Bounds on the charge gap of a 12-site piece of the triangular lattice in the extended Hubbard model

The sites, with one orbital each, lie on a triangular grid:

   1
 2   3   4   5
       6       7
 8   9  10  11  12

The 16 nearest-neighbour bonds are 1–2–3–4–5, 8–9–10–11–12, 1–3, 3–6, 4–6, 5–7, 6–9, 6–10, 7–11 and 7–12. The Hamiltonian is H = −t Σ hᵢⱼ + U Σ nᵢ↑nᵢ↓ + V Σ (nᵢ − 1)(nⱼ − 1), where hᵢⱼ = Σσ (c†ᵢσ cⱼσ + h.c.) hops along a bond. Here t = −1, U = 8 and V = 2 on the bonds, so energies are in units of |t|.

E(N) is the lowest energy of this finite lattice model with N electrons and any spin. We bound Δ = E(13) + E(11) − 2E(12).

Bounds are rounded outwards (lower ones down, upper ones up). Differences and percentages come from the printed numbers.

The one-electron levels are −2, −1.783, −1.700, −1.189, −1, −0.785, −0.217, 0.461, 1.152, 1.822, 2.253 and 2.987, so 12 free electrons close a shell below a gap of 0.568. Site by site, the frontier orbitals are (0.04, 0.04, −0.07, −0.35, 0.02, 0.33, 0.33, −0.42, 0.33, −0.17, −0.53, 0.24) at −0.785 and (0.21, 0.21, −0.26, −0.19, 0.48, −0.18, 0.09, −0.27, 0.06, 0.43, 0.03, −0.52) at −0.217. The interaction alone is least for occupations such as 111111111110, 111111111111 and 211111111111, with 11, 12 and 13 electrons.

energy | N = 11 | N = 12 | N = 13 | second difference
free electrons | −16.129 | −16.914 | −17.131 | 0.568
least interaction energy | 0 | 0 | 8 | 8
best determinant found (upper bounds) | −5.905 | −3.965 | 1.767 | 3.792
Lanczos vector (upper bounds) | −7.433 | −5.415 | −0.205 | 3.192

The Lanczos vectors have spins 1/2, 0 and 1/2. To prove Δ > 0, lower bounds on E(11) and E(13) must add up to more than 2×(−5.415) = −10.830. For each N we minimize ⟨H⟩ over moments for which ⟨A†B⟩ is a positive semidefinite matrix and ⟨A†(Σnᵢ − N)⟩ = 0, averaging over the symmetry (1↔2), and verify the dual solution in interval arithmetic. For N = 11 and 13 every multiplet has a member with total Sᶻ = ½, so that is fixed too. Rung 0 draws A and B from 1, cᵢσ, nᵢ, nᵢ↑nᵢ↓, cᵢ↑cᵢ↓ and the spins Sᵢ, and each later rung adds a family, all together with adjoints, spin-rotated images and i ↔ j.

rung | added | most moments | seconds | E(11) ≥ | E(12) ≥ | E(13) ≥ | Δ ≥ | Δ ≤
0 | – | 758 | 0.7 | −17.155 | −16.297 | −10.146 | −16.471 | 24.956
1 | nᵢ↓cᵢ↑ on the 12 sites | 1092 | 1.3 | −11.781 | −9.106 | −4.109 | −5.060 | 10.574
2 | c†ᵢσ cⱼσ′ and cᵢσ cⱼσ′ on the 16 bonds | 3852 | 46 | −9.618 | −6.939 | −1.937 | −0.725 | 6.240

No rung decides the sign of Δ, which the trial states put at 3.192. The last brackets on the three energies are 2.185, 1.524 and 1.732 wide, which makes that on Δ 6.965 wide, or 218% of the trial states' |Δ|.

Rung 1 gives these bounds when it is told less about the sector.

rung 1 with | E(11) ≥ | E(12) ≥ | E(13) ≥ | Δ ≥ | Δ ≤
no condition on Sᶻ | −11.831 | −9.106 | −4.173 | −5.174 | 10.574
only ⟨Σnᵢ⟩ = N | −11.863 | −9.129 | −4.202 | −5.235 | 10.620

These are some of the last rung's uncertified moments, with the symmetry-averaged trial states' in brackets.

moment | N = 11 | N = 12 | N = 13
⟨n₁⟩ | 0.916 (0.873) | 0.993 (1.020) | 1.082 (1.107)
⟨n₃⟩ | 0.941 (0.949) | 1.018 (1.000) | 1.121 (1.175)
⟨n₄⟩ | 0.908 (0.842) | 0.997 (0.978) | 1.091 (1.135)
⟨n₅⟩ | 0.899 (0.949) | 0.989 (0.992) | 1.069 (1.026)
⟨n₆⟩ | 0.930 (0.868) | 1.027 (1.001) | 1.114 (1.176)
⟨n₇⟩ | 0.918 (0.958) | 1.006 (1.001) | 1.088 (1.048)
⟨n₈⟩ | 0.933 (0.929) | 0.994 (0.995) | 1.043 (1.025)
Σ⟨nᵢ↑nᵢ↓⟩ | 0.500 (0.639) | 0.792 (0.742) | 1.601 (1.704)

Around other electron numbers, rung 2 gives:

N | E(N) ≥ | E(N) ≤ | Δ ≥ | trial Δ | Δ ≤
8 | −10.143 | −8.557 | – | – | –
9 | −11.005 | −9.053 | −2.987 | 0.853 | 4.757
10 | −10.950 | −8.696 | −3.231 | 0.906 | 5.414
11 | −9.618 | −7.433 | −3.023 | 0.755 | 5.125
12 | −6.939 | −5.415 | −0.725 | 3.192 | 6.240
13 | −1.937 | −0.205 | −2.388 | 1.018 | 4.482
14 | 4.141 | 6.023 | −2.446 | 0.802 | 4.566
15 | 11.537 | 13.053 | −2.104 | 1.245 | 4.277
16 | 19.861 | 21.328 | – | – | –